Ground state of 3 logarithmic charges on the half-line x > −6 beside 2 fixed charges

3 classical unit charges move on the half-line x > −6, with the pair energy −ln|x − x′|. Each also has the energy U(x) = (1/2)x − 2 ln|x + 6| − 3 ln|x|, from a uniform field, a charge 2 fixed at −6 and a charge 3 fixed at 0. Find the lowest energy E₀, and how many charges lie on each side of 0.

Bounds, including the cost of any other n, are rounded outwards (lower ones down, upper ones up). Gaps come from the printed bounds.

With the order fixed, and the number n of charges left of 0, every term is convex, so the energy lies above its tangent plane and a stationary point is that sector's minimum. Following Stieltjes, let y = Π(x − x_i). The force on x_i from the other mobile charges is y″/(2y′), and must equal U′ = 1/2 − 2/(x + 6) − 3/x. So (x² + 6x)y″ + (−x² + 4x + 36)y′ vanishes at all 3 zeros of y, and is a multiple of y. The leading power fixes the factor as −3x + λ, with λ still free.

Moving −3xy to the left leaves a tridiagonal eigenvalue problem for λ:
1 ↦ 3x
x ↦ 2x² + 4x + 36
x² ↦ x³ + 10x² + 84x
x³ ↦ 18x³ + 144x²
The leading minors of λ minus this matrix, by the three-term recursion, are
λ
λ² − 4λ − 108
λ³ − 14λ² − 236λ + 1080
λ⁴ − 32λ³ − 128λ² + 5904λ − 3888

The last has 4 real roots. Each gives a y with a different n, as isolating its zeros in interval arithmetic shows, so every sector is covered. Σx and E use the unrounded zeros.
λ | Σx | zeros | n | E, at least
−13.21 | 31.21 | 4.911, 9.704, 16.595 | 0 | −26.8928
0.67 | 17.33 | −4.471, 7.365, 14.436 | 1 | −29.263012
14.749 | 3.251 | −4.913, −3.419, 11.584 | 2 | −27.8967
29.791 | −11.791 | −5.157, −4.048, −2.587 | 3 | −22.7411
Each sector attains its E, so −29.263012 ≤ E₀ ≤ −29.263011, with n = 1. Any other n costs at least 1.3 more. For n = 1, y ≈ x³ − 17.33x² + 8.846x + 475.4.

Cluster bounds, for comparison. Averaging over all subsets of m charges, E is 6/(m(m − 1)) times the mean energy of a subset in the weaker field tU, with t = (m − 1)/2. The same equation gives a subset's minimum. The last column is the gap per pair, relative to the unit coupling.
m | t | best positions | minimum | factor | lower bound | gap
2 | 1/2 | −4.459, 11.513 | −10.21031 | 3 | −30.631 | 46%